Moments of a positive wave function for a quartic-plus-sextic potential in two dimensions

(a) A particle in two dimensions has H = −∇² + V with V = r⁶/4 + r⁴ (ħ²/2m = 1). E₀ is its lowest energy with angular momentum ℓ = 3. Enclose E₀ by the method of Handy and Bessis, with no trial state.
(b) As in (a), with V = r⁶/4 + 2r⁴.

Bounds are rounded outwards (lower ones down, upper ones up). Gaps and percentages come from the rounded numbers as printed.

(a) Writing ψ = r³e^(3iθ)f(r) makes f a radial function in 8 dimensions, with ∇²f = f″ + 7f′/r and weight r⁷.

The lowest eigenfunction f is positive, so μₙ = (r²ⁿ e^(−r⁴/8 − r²/2), f) are moments of a positive measure; set μ₀ = 1. Moving H onto the test function gives Eμₙ = (H(r²ⁿ e^(−r⁴/8 − r²/2)), f), which fixes each next moment.

Eμ₀ = 8μ₀ + 4μ₁ gives μ₁ = (E − 8)/4. Now μ₁ ≥ 0, that is E ≥ 8.

Eμ₁ = −16μ₀ + 12μ₁ + 6μ₂ gives μ₂ = (E² − 20E + 160)/24. By Cauchy–Schwarz, μ₀μ₂ − μ₁² ≥ 0, that is −E² + 8E + 128 ≥ 0. Its real zeros are near −8.00 and 16.000. It is negative for E ≥ 16.1, so E₀ < 16.1.

Eμ₂ = −40μ₁ + 16μ₂ + 8μ₃ gives μ₃ = (E³ − 36E² + 720E − 4480)/192. By Cauchy–Schwarz, μ₁μ₃ − μ₂² ≥ 0, that is −E⁴ + 28E³ + 144E² − 5120E + 5120 ≥ 0. Its real zeros are near −13.4, 1.04, 13.9818 and 26.4. It is negative on [8, 13.98], so E₀ > 13.98.

So 13.98 ≤ E₀ ≤ 16.10, a gap of 14% of the height above the bottom of the well. Numerically (uncertified) E₀ ≈ 14.869. On the same scale the lower bounds 8.00 and 13.98 miss it by 46% and 6.0%, and the upper by 8.3%.

(b) The lowest eigenfunction f is positive, so μₙ = (r²ⁿ e^(−r⁴/8 − r²), f) are moments of a positive measure; set μ₀ = 1. Moving H onto the test function gives Eμₙ = (H(r²ⁿ e^(−r⁴/8 − r²)), f), which fixes each next moment.

Eμ₀ = 16μ₀ + μ₁ gives μ₁ = E − 16. Now μ₁ ≥ 0, that is E ≥ 16.

Eμ₁ = −16μ₀ + 24μ₁ + 3μ₂ gives μ₂ = (E² − 40E + 400)/3. By Cauchy–Schwarz, μ₀μ₂ − μ₁² ≥ 0, that is −E² + 28E − 184 ≥ 0. Its real zeros are near 10.5 and 17.46410. It is negative for E ≥ 17.465, so E₀ < 17.465.

Eμ₂ = −40μ₁ + 32μ₂ + 5μ₃ gives μ₃ = (E³ − 72E² + 1800E − 14720)/15. By Cauchy–Schwarz, μ₁μ₃ − μ₂² ≥ 0, that is −E⁴ + 68E³ − 1572E² + 14720E − 46720 ≥ 0. Its real zeros are near 6.85, 12.6, 17.35517 and 31.2. It is negative on [16, 17.355], so E₀ > 17.355.

So 17.355 ≤ E₀ ≤ 17.465, a gap of 0.63% of the height above the bottom of the well. Numerically (uncertified) E₀ ≈ 17.3813. On the same scale the lower bounds 16.000 and 17.355 miss it by 7.9% and 0.15%, and the upper by 0.48%.